A sum of squares for a periodic Anderson model on an infinite chain of period two

The operator cᵢσ removes an electron of spin σ, with nᵢσ = c†ᵢσcᵢσ and nᵢ = nᵢ↑ + nᵢ↓. Summing over both spins, over sites 1 and 2 and over the bonds 1–2, 2–3, h = −Σ t(c†ᵢσcⱼσ + h.c.) + Σ U nᵢ↑nᵢ↓ + Σ ε nᵢ. The number of particles is free. H is the sum of h over all shifts of the site numbers by multiples of 2. Enclose the ground-state energy per cell, e₀, for
  (a) t = 1 on 1–2 and 3 elsewhere; U = 2 on site 1 and 0 elsewhere; ε = −3 on site 1 and 0 elsewhere
  (b) t = 2 on 1–2 and 3 elsewhere; U = 6 on site 1 and 0 elsewhere; ε = −3 on site 1 and 0 elsewhere

Bounds are rounded outwards (lower ones down, upper ones up). Percentages come from the rounded numbers as printed.

(a) The aim is to write the energy as a constant plus squares A†A, whose means cannot be negative. H is unchanged by complex conjugation, ↑ ↔ ↓ and shifts. Average the ground state over the group that these generate, and write ≃ between operators that then have equal means. Then h ≃ −6n₁↑ − 4c†₁↑c₂↑ − 12c†₂↑c₃↑ + 2n₁↑n₁↓. Take
  A₁ = 6c₂↑ − 5c₃↑ + 3c₄↑
    A₁†A₁ = 36n₂↑ + 25n₃↑ + 9n₄↑ − (30c†₂↑c₃↑ − 18c†₂↑c₄↑ + 15c†₃↑c₄↑ + h.c.) ≃ 25n₁↑ + 45n₂↑ − 30c†₁↑c₂↑ − 60c†₂↑c₃↑ + 36c†₂↑c₄↑
  A₂ = 6c†₂↑ + 9c†₃↑ + 2c†₄↑ − n₃↓c†₃↑
    A₂†A₂ = 121 − 36n₂↑ − 81n₃↑ − 17n₃↓ − 4n₄↑ + 17n₃↑n₃↓ − (54c†₂↑c₃↑ + 12c†₂↑c₄↑ + 18c†₃↑c₄↑ − 6n₃↓c†₂↑c₃↑ − 2n₃↓c†₃↑c₄↑ + h.c.) ≃ 121 − 98n₁↑ − 40n₂↑ − 36c†₁↑c₂↑ − 108c†₂↑c₃↑ − 24c†₂↑c₄↑ + 17n₁↑n₁↓ + 4n₁↑c†₁↓c₂↓ + 12n₃↑c†₂↓c₃↓
  A₃ = 2n₁↑ + 2c†₁↑c₂↑ − 3n₁↑n₁↓
    A₃†A₃ = 4n₁↑ + 4n₂↑ − 3n₁↑n₁↓ − 4n₁↑n₂↑ + (4c†₁↑c₂↑ − 6n₁↓c†₁↑c₂↑ + h.c.) ≃ 4n₁↑ + 4n₂↑ + 8c†₁↑c₂↑ − 3n₁↑n₁↓ − 4n₁↑n₂↑ − 12n₁↑c†₁↓c₂↓
  A₄ = 1 − n₂↓ − 2c†₃↓c₂↓ + n₃↑n₃↓
    A₄†A₄ = 1 + 3n₂↓ − 4n₂↓n₃↓ + 3n₃↑n₃↓ − 2n₂↓n₃↑n₃↓ − (2c†₂↓c₃↓ + 2n₃↑c†₂↓c₃↓ + h.c.) ≃ 1 + 3n₂↑ − 4c†₂↑c₃↑ + 3n₁↑n₁↓ − 4n₂↑n₃↑ − 4n₃↑c†₂↓c₃↓ − 2n₂↑n₃↑n₃↓
Let W = 2A₁†A₁ + 3A₂†A₂ + A₃†A₃ + 9A₄†A₄, and compare it with the energy term by term:
operator | coefficient in W | in 40h
c†₁↑c₂↑ | 2·(−30) + 3·(−36) + 8 = −160 | −160
c†₂↑c₃↑ | 2·(−60) + 3·(−108) + 9·(−4) = −480 | −480
n₁↑n₁↓ | 3·17 − 3 + 9·3 = 75 | 80
n₁↑ | 2·25 + 3·(−98) + 4 = −240 | −240
n₂↑ | 2·45 + 3·(−40) + 4 + 9·3 = 1 | 0
c†₂↑c₄↑ | 2·36 + 3·(−24) = 0 | 0
n₃↑c†₂↓c₃↓ | 3·12 + 9·(−4) = 0 | 0
n₁↑c†₁↓c₂↓ | 3·4 − 12 = 0 | 0
n₁↑n₂↑ | −4 | 0
n₂↑n₃↑n₃↓ | 9·(−2) = −18 | 0
n₂↑n₃↑ | 9·(−4) = −36 | 0
1 | 3·121 + 9 = 372 | 0
So 40h ≃ W − 372 − n₂↑ + 5n₁↑n₁↓ + 4n₁↑n₂↑ + 36n₂↑n₃↑ + 18n₂↑n₃↑n₃↓. As ⟨W⟩ ≥ 0 and products of n's have means in [0, 1] and the other terms in [−½, ½], e₀ ≥ (−372 − 1)/40 = −9.325.

For an upper bound, take the state (unnormalized; a ket lists its sites' occupations 0, ↑, ↓ or 2, and its own creation operators stand in the order of those sites, ↑ before ↓), repeated every two sites:
  2|20⟩ + 3|↑↓⟩ − 3|↓↑⟩ + 4|02⟩ on sites 2 and 3, with ⟨c†₂↑c₃↑⟩ = ⟨c†₂↓c₃↓⟩ = 9/19, ⟨n₃↑n₃↓⟩ = 8/19, ⟨n₃↑⟩ = ⟨n₃↓⟩ = 25/38
The blocks are created one after another. Between two of them, hopping has mean 0, and densities are independent. This gives −12·(9/19) = −108/19 from the hopping, 2·(8/19) = 16/19 from the interaction and −6·(25/38) = −75/19 from the site terms. So ⟨h⟩ = −167/19 ≤ −8.7894.

Hence −9.325 ≤ e₀ ≤ −8.7894, a gap of 9.4% of the energy that the trial state gains by hopping (5.684). A ring of 6 sites gives −8.993 (uncertified).

(b) Average as before. Then h ≃ −6n₁↑ − 8c†₁↑c₂↑ − 12c†₂↑c₃↑ + 6n₁↑n₁↓. Take
  A₁ = 6c₂↑ − 6c₃↑ + 4c₄↑ − 3n₃↓c₃↑
    A₁†A₁ = 36n₂↑ + 36n₃↑ + 16n₄↑ + 45n₃↑n₃↓ − (36c†₂↑c₃↑ − 24c†₂↑c₄↑ + 24c†₃↑c₄↑ + 18n₃↓c†₂↑c₃↑ + 12n₃↓c†₃↑c₄↑ + h.c.) ≃ 36n₁↑ + 52n₂↑ − 48c†₁↑c₂↑ − 72c†₂↑c₃↑ + 48c†₂↑c₄↑ + 45n₁↑n₁↓ − 24n₁↑c†₁↓c₂↓ − 36n₃↑c†₂↓c₃↓
  A₂ = 6c†₂↑ + 9c†₃↑ + 4c†₄↑ − 3n₃↓c†₃↑
    A₂†A₂ = 133 − 36n₂↑ − 81n₃↑ − 45n₃↓ − 16n₄↑ + 45n₃↑n₃↓ − (54c†₂↑c₃↑ + 24c†₂↑c₄↑ + 36c†₃↑c₄↑ − 18n₃↓c†₂↑c₃↑ − 12n₃↓c†₃↑c₄↑ + h.c.) ≃ 133 − 126n₁↑ − 52n₂↑ − 72c†₁↑c₂↑ − 108c†₂↑c₃↑ − 48c†₂↑c₄↑ + 45n₁↑n₁↓ + 24n₁↑c†₁↓c₂↓ + 36n₃↑c†₂↓c₃↓
Let W = A₁†A₁ + A₂†A₂:
operator | in W | in 15h
c†₁↑c₂↑ | −48 − 72 = −120 | −120
c†₂↑c₃↑ | −72 − 108 = −180 | −180
n₁↑n₁↓ | 45 + 45 = 90 | 90
n₁↑ | 36 − 126 = −90 | −90
n₂↑ | 52 − 52 = 0 | 0
c†₂↑c₄↑ | 48 − 48 = 0 | 0
n₃↑c†₂↓c₃↓ | −36 + 36 = 0 | 0
n₁↑c†₁↓c₂↓ | −24 + 24 = 0 | 0
1 | 133 | 0
So 15h ≃ W − 133. As ⟨W⟩ ≥ 0, e₀ ≥ −133/15 ≥ −8.8667.

For an upper bound, take the state, repeated every two sites:
  3|20⟩ + 4|↑↓⟩ − 4|↓↑⟩ + 3|02⟩ on sites 2 and 3, with ⟨c†₂↑c₃↑⟩ = ⟨c†₂↓c₃↓⟩ = 12/25, ⟨n₃↑n₃↓⟩ = 9/50, ⟨n₃↑⟩ = ⟨n₃↓⟩ = 1/2
This gives −12·(12/25) = −144/25 from the hopping, 6·(9/50) = 27/25 from the interaction and −6·(1/2) = −3 from the site terms. So ⟨h⟩ = −7.68.

Hence −8.8667 ≤ e₀ ≤ −7.68, a gap of 21% of the energy that the trial state gains by hopping (5.76). A ring of 6 sites gives −8.527.